Stark shift of oxetane-2,4-dione at 80 kV/cm

Treat oxetane-2,4-dione (SMILES O=C1CC(=O)O1) as a rigid rotor with principal axes a, b and c, ignoring nuclear spin. Its calculated dipole (B3LYP/def2-SVPD) is 2.9 D along the b axis. With no angular momentum about the field, a state is a function of the field's direction n = (x, y, z) in the frame (a, b, c). In GHz, with its rounded rotational constants, a coupling of 0.5034 per D·kV/cm and L = −i n×∇ on the unit sphere,

H = 12.7 L_x² + 2.85 L_y² + 2.36 L_z² − 117y.

Bound its lowest eigenvalue E, and how well 80 kV/cm orients the dipole. All claims are about this model, not about experiment.

Bounds, including derived ones and any figure marked "at least", are rounded outwards (lower ones down, upper ones up). Gaps and percentages come from the printed bounds.

The field term alone gives E ≥ −117. To use the kinetic energy, take Barta's bound E ≥ min Hψ/ψ with ψ = exp(k·n). The linear part of this local energy is (15.06k_y − 117)y, when k_x = k_z = 0, and the rest is −12.7(n×k)_x² − 2.85(n×k)_y² − 2.36(n×k)_z². Cancelling the linear part, with k ≈ (0, 7.77, 0), proves E ≥ −767, worse than before. The better choice k = (0, 2, 0) has

Hψ/ψ ≈ −86.88y − 9.44x² − 50.8z².

Add 50.81(x² + y² + z² − 1), which is zero, and complete the squares:

41.37x² + 50.81(y − 0.8549)² + 0.01z² − 87.949.

Done in exact fractions, this gives E ≥ −87.95.

From above, k = (0, 2.8, 0) has |⟨n⟩| = coth 2|k| − 1/(2|k|) = 0.82146, with |k| = 2.8000, and energy (0.82146/2.8000)(7.53·2.8² − 117·2.8). Hence E ≤ −78.7.

For a convergent ladder, keep the spherical harmonics up to J, and within the rest replace the field term by its minimum, −117. That lowers H and leaves only shell J + 1 coupled; higher shells lie above 2.36(J + 2)(J + 3) − 117. At J = 0 the coupled levels solve E = −117²/[3(−101.9 − E)], the rest of shell 1 lies at −111.8 and −101.5, and the bound is the least of all these.

J | lower | Ritz (upper) | gap/|E| | time
0 | −136 | 0 | 169% | 10 ms
1 | −121 | −60 | 76% | 6 ms
2 | −105 | −75 | 37% | 6 ms
3 | −89.2 | −79.6 | 12% | 8 ms
4 | −81.06 | −80.45 | 0.76% | 7 ms
5 | −80.615 | −80.577 | 0.047% | 10 ms
6 | −80.5931 | −80.5909 | 0.0027% | 10 ms
7 | −80.592058 | −80.591967 | 0.00011% | 10 ms
8 | −80.592021 | −80.592017 | 5.0×10⁻⁶% | 20 ms

So the exponentials miss E by 9.1% from below and 2.3% from above, and the ladder passes them at J = 4 and J = 3. Second-order perturbation theory, −(117²/15.06)/3 = −303, is too low by at least 220. Harmonic libration about the field, with quanta 23.50 and 54.51, gives half their sum less 117, or −78, too high by at least 2.5.

E is concave in the field, and its slope against the relative field is −117⟨cos⟩, for the angle between dipole and field. At 79.2 and 80.8 kV/cm it is at least −79.61837 and −81.56667, against at most −80.59201 midway. So (−79.61837 + 80.59201)/0.01 ≤ 117⟨cos⟩ ≤ (−80.59201 + 81.56667)/0.01, and for oxetane-2,4-dione ⟨cos⟩ lies in [0.83217, 0.83305]. The next eigenvalue of this H, 5.21 above E without a field, lies in [−58.15285, −58.15277] by the last row's matrices, which is 22.4391 to 22.4393 above it.

Gaps and ratios use the printed bounds unless stated. Intermediate decimals and uncertified values are each rounded from full precision. The comparisons with E use the table's best bounds, which are tighter than the worked exponentials'.